Consistent marginals for the spin-(1, ½, ½, 1) Heisenberg ladder with columnar dimerization

Each cell n ∈ ℤ has spins aₙ, bₙ, cₙ and dₙ of lengths 1, ½, ½ and 1 (ħ = 1), and

H = Σₙ [aₙ·cₙ + bₙ·dₙ + 0.25 (cₙ·aₙ₊₁ + dₙ·bₙ₊₁) + 0.5 (aₙ·bₙ + cₙ·dₙ)].

Bound the ground-state energy per cell, e, by requiring a cluster's density matrix to look translation invariant.

Gaps and percentages come from the printed, rounded numbers.

On the consecutive sites c₁, d₁, a₂, b₂, c₂, d₂, a₃ (written c₁…a₃), sharing each term equally among its copies gives

K = a₂·c₂ + b₂·d₂ + (1/8) (c₁·a₂ + c₂·a₃) + (1/4) (d₁·b₂ + c₁·d₁ + c₂·d₂) + (1/2) a₂·b₂,

whose translates add up to H. The lowest sectors of K begin at −2.534 for total spin ½ (30 multiplets), −2.566 for 3/2 (42) and −2.6113 for 5/2 (34). So e ≥ −2.612 (bounds are verified and rounded outwards). Averaged over translations, the true state has the same reduced density matrix (marginal) on c₁d₁a₂ and c₂d₂a₃, and minimizing ⟨K⟩ under that condition raises the bound to −2.503. To see what matters, each row below requires one more operator to have the same mean on all its copies in the cluster. Each was picked for its gain and simplicity, from up to 13 tried at that step.

operator | copies' means in the previous optimal density matrix | e ≥ | part of the full gain so far
cₙ·dₙ | −0.91, −0.43 | −2.542 | 64%
cₙ·aₙ₊₁ | −0.75, −0.31 | −2.504 | 99%

The multipliers of these conditions add terms that cancel between translates. Rounded, they give the certificate

K′ = a₂·c₂ + b₂·d₂ + 0.25 c₂·a₃ + 0.25 d₁·b₂ + 0.5 a₂·b₂ + 0.5 c₂·d₂.

The cluster also holds c₁, which this operator leaves free but the sectors count. The lowest sectors of K′ begin at −2.433 for total spin 3/2, −2.5035 for 5/2 and −2.5035 for 7/2. So e ≥ −2.504. The full −2.503 uses all the conditions, in a separate certificate.

Matrix-product states of bond dimension χ give e ≤ −2.133 (χ = 2), −2.47199 (χ = 4), −2.4745 (χ = 8) and −2.4746 (χ = 16 to 32). The best product state found has −1.7500, so the correlation energy is about 0.7246. The table's three lower bounds impose no condition, equal means for the terms of H, and equal marginals. The gap from the third to −2.4746 is given relative to the correlation energy.

best cluster tried of each length | states | no condition | terms of H | marginals | gap | time
d₁…a₃ | 324 | −2.504 | −2.504 | −2.504 | 4.1% | 0.2 s
c₁…a₃ | 648 | −2.612 | −2.504 | −2.503 | 3.9% | 0.3 s
b₁…a₃ | 1296 | −2.651 | −2.500 | −2.489 | 2.0% | 0.6 s
a₁…a₃ | 3888 | −2.498 | −2.487 | −2.4805 | 0.81% | 4 s
b₁…c₃ | 5184 | −2.758 | −2.496 | −2.487 | 1.7% | 8 s

Hence −2.4805 ≤ e ≤ −2.4746. The lower bound comes from the marginals on a₁…a₃, by a separate certificate that is not printed. On b₁…c₃, operators outside H close 42% of the gap left at −2.496.

uncertified mean | optimum on 7 spins | on 10 | trial state
aₙ·cₙ | −0.878 | −0.871 | −0.876
bₙ·dₙ | −0.877 | −0.871 | −0.876
cₙ·aₙ₊₁ | −0.405 | −0.391 | −0.351
dₙ·bₙ₊₁ | −0.406 | −0.391 | −0.351
aₙ·bₙ | −0.545 | −0.548 | −0.548
cₙ·dₙ | −0.544 | −0.548 | −0.548

The optimum has entropy 3.17 bits on c₁…a₃ but 3.19 on c₁d₁a₂, a drop that no translation-invariant state can have. On b₁…c₃ the drop is 0.43 bits.

With coefficient g on O = aₙ·bₙ + cₙ·dₙ, equal marginals within b₁…c₃ and freshly optimized trial states with χ ≤ 16 give:

g | e ≥ | e ≤ | product state | gap | ⟨O⟩ at the optimum | in the trial state
0.25 | −2.250 | −2.239 | −1.500 | 1.5% | −0.780 | −0.766
0.5 | −2.487 | −2.4746 | −1.7500 | 1.7% | −1.097 | −1.096
0.75 | −2.791 | −2.779 | −2.000 | 1.5% | −1.319 | −1.326
1 | −3.1408 | −3.1317 | −2.2500 | 1.0% | −1.477 | −1.485
1.5 | −3.9338 | −3.9283 | −2.7500 | 0.47% | −1.674 | −1.680